Counting the levels of He⁺ beside an antiproton under −0.125 at R = 4

An electron in ℝ³ has H = −½Δ − 2/r_A + 1/r_B in atomic units, with A and B fixed 4 apart. How many states, not counting spin, lie below E = −0.125?

Intervals for energies are rounded outwards (lower ends down, upper ends up). The percentage comes from the printed numbers.

The united atom, of charge 1, has n < 2 there, or 1 states. Separate atoms, each shifted by the other charge over R, have 1 + 4 = 5 on A under −3/8. The classical phase space holds 5.68. None of this is a proof.

With ξ = (r_A+r_B)/4, η = (r_B−r_A)/4 and axial angular momentum ±m, 2r_Ar_B(H + 0.125) splits into
X = −∂(ξ²−1)∂ + m²/(ξ²−1) + (ξ²−1) − 4ξ and Y = −∂(1−η²)∂ + m²/(1−η²) + (1−η²) − 12η.
Its positive prefactor keeps the number of negative directions, so each pair of eigenvalues with αᵢ + βⱼ < 0 is one level under −0.125, whose united-atom name has l = j+m and n = i+l+1. On Laguerre and Legendre series X and Y are diagonal plus squares. Dropping all squares gives αᵢ ≥ 2(2i+m+1) − m²/4 − 6 and βⱼ ≥ l(l+1) − 12. Keeping the squares among the first N and L coefficients raises these floors, and setting the other coefficients to zero gives ceilings. That brackets the number of levels at each m:
N | L | m=0 | m=1 | m≥2 | states | time
0 | 0 | 0–12 | 0–8 | 0–4 | 0–36 | 1 ms
2 | 3 | 2–6 | 1 | 0 | 4–8 | 2 ms
3 | 5 | 3 | 1 | 0 | 5 | 3 ms

Here are the eigenvalues, each certified to a unit in its last place, and the last β with which each α has a negative sum. All of them grow with m, so the first empty m ends the list.
m = 0: α = −3.2, 1.2, 8.1, …; β = −7.3, 1.7, 8.8, …. −3.2 pairs up to 1.7 (1sσ, 2pσ); 1.2 pairs up to −7.3 (2sσ).
m = 1: α = −2.0, 4.0, …; β = −2.1, 6.3, …. −2.0 pairs up to −2.1 (2pπ).
m = 2: α = −0.6, …; β = 3.9, …. No sum is negative.
That makes exactly 3 + 2×(1) = 5 states.

Compared with the united atom, 2sσ, 2pπ and 2pσ have sunk below −0.125. The last level in is 2pσ, in [−0.199, −0.198], and the first out is 3sσ, in [−0.114, −0.113]. Phase space was 14% too high.

At R = 8, X's last terms become 4(ξ²−1) − 8ξ, and Y's 4(1−η²) − 24η.
m = 0: α = −5.1, 3.1, 14.4, 27.9, …; β = −16.6, −2.5, 9.6, …. −5.1 pairs up to −2.5 (1sσ, 2pσ); 3.1 pairs up to −16.6 (2sσ); 14.4 pairs up to −16.6 (3sσ).
m = 1: α = −2.0, 8.0, 20.5, …; β = −8.9, 4.4, …. −2.0 pairs up to −8.9 (2pπ); 8.0 pairs up to −8.9 (3pπ).
m = 2: α = 1.3, …; β = −0.6, …. No sum is negative.
That makes exactly 4 + 2×(2) = 8 states. From R = 4, the list gains 3pπ and 3sσ.

At R = 16, X's last terms become 16(ξ²−1) − 16ξ, and Y's 16(1−η²) − 48η.
m = 0: α = −9.1, 7.1, 26.6, 48.9, …; β = −36.1, −13.1, 7.4, 24.9, …. −9.1 pairs up to 7.4 (1sσ to 3dσ); 7.1 pairs up to −13.1 (2sσ, 3pσ); 26.6 pairs up to −36.1 (3sσ).
m = 1: α = −2.0, 16.0, 37.0, …; β = −23.8, −2.0, 17.1, …. −2.0 pairs up to −2.0 (2pπ, 3dπ); 16.0 pairs up to −23.8 (3pπ).
m = 2: α = 5.2, 24.8, …; β = −11.2, 9.4, …. 5.2 pairs up to −11.2 (3dδ).
m = 3: α = 12.4, …; β = 1.9, …. No sum is negative.
That makes exactly 6 + 2×(3 + 1) = 14 states. From R = 4, the list gains 3dδ, 3dπ, 3dσ, 3pπ, 3pσ and 3sσ.